Delsarte–Yudin bounds for 22 particles on the sphere S⁴ with the attractive–repulsive power law r³ − 2r²

N = 22 classical particles lie on the unit sphere in ℝ⁵, and r is the chord between two. The energy E sums r³ − 2r² over all 231 pairs, and E₀ is its minimum. Particles may coincide.

Bounds are rounded outwards (lower ones down, upper ones up). Gaps and the slack on the trial come from the printed bounds.

Write r³ − 2r² as f(t), with t = x·y = 1 − r²/2. The zonal polynomials of S⁴ are P₁ = t, P₂ = (5t² − 1)/4, P₃ = (7t³ − 3t)/4, P₄ = (21t⁴ − 14t² + 1)/8, P₅ = (33t⁵ − 30t³ + 5t)/8, … By the addition theorem, each structure factor S_k = 1 + (1/11) Σ_pairs P_k(t) is a sum of squares. For h = Σ c_k P_k,
E = 242 c₀ − 11 h(1) + Σ_pairs (f − h) + 11 Σ_(k≥1) c_k S_k,
so E₀ ≥ 242 c₀ − 11 h(1) if h ≤ f and c₁, c₂, … ≥ 0. Numerically f = −0.952 − 0.156 P₁ + 0.895 P₂ + 0.128 P₃ + 0.0414 P₄ + 0.0180 P₅ + 0.00924 P₆ + … The negative P₁ term rules out h = f.

Linear programs find h, and interval arithmetic proves h ≤ f. The dual optimum (uncertified) gives a particle w partners at each contact point t, and its first negative S_k shows the least degree worth trying next.
degree | t (w) with w ≥ 0.01 | f(t) | lower bound | next S_k ≤ −0.002 (k ≤ 20) | seconds
1 | 0.111 (21) | −1.185 | −273.8 | S₂ = −3.9 | 0.03
2 | 0.402 (21) | −1.084 | −250.4 | S₃ = −2.9 | 0.05
3 | 0.154 (15.1), 0.719 (5.9) | −1.183, −0.703 | −242.22 | S₆ = −0.24 | 0.04
6 | 0.182 (16.1), 0.765 (4.9) | −1.179, −0.618 | −242.19 | S₇ = −0.60 | 0.04
8 | 0.148 (14.7), 0.657 (4.9), 0.834 (1.4) | −1.184, −0.804, −0.473 | −242.15 | – | 0.05

The best of 300 descents has, numerically, 3 kinds of site (12 + 8 + 2). Its pairs lie at t = −0.477 (×6), −0.475 (×4), −0.455 (×1), −0.130 (×12), −0.096 (×48), −0.043 (×6), 0.017 (×12), 0.045 (×24), 0.267 (×16), 0.479 (×24), 0.508 (×12), 0.566 (×6), 0.620 (×48), 0.664 (×12), where f = −0.8315, −0.8330, −0.8561, −1.122, −1.139, −1.159, −1.175, −1.180, −1.157, −1.021, −0.9916, −0.9272, −0.8573, −0.7925 (at the unrounded t). Its S_k start 5.8, 0.14, 0.49, 0.53, 0.053, 0.59. Its verified energy gives −242.15 ≤ E₀ ≤ −237.81. Random positions average −220.00, so the correlation energy (the amount that the upper bound saves) is 17.81. Relative to the correlation energy, the gap is 202% at degree 1, 71% at 2, 25% at 3, 25% at 6 and 24% at 8.

A short certificate is exactly
h = −1.004 + 0.68 P₂ + 0.27 P₃,
with h ≤ f proved on 11 subintervals. It has h(1) = −0.054 against f(1) = 0, so E₀ ≥ −242.38. Its slack on the trial is 4.57. From unrounded values, the S_k supply 54.1% of that, including S₂ (22.4%) and S₃ (31.7%). The table shares out the rest, assigning the trial's pairs to the nearest local minimum of f − h.
t | P₂, P₃ | f | h | pairs | share of slack
0.129 | −0.229, −0.093 | −1.185 | −1.185 | 129 | 39.1%
0.725 | 0.407, 0.123 | −0.692 | −0.694 | 102 | 6.8%

The same h gives E₀ ≥ −0.502N² + 0.027N for every N.
N | lower | upper
20 | −200.26 | −196.49
21 | −220.82 | −216.66
22 | −242.38 | −237.81
23 | −264.94 | −259.95
24 | −288.51 | −283.08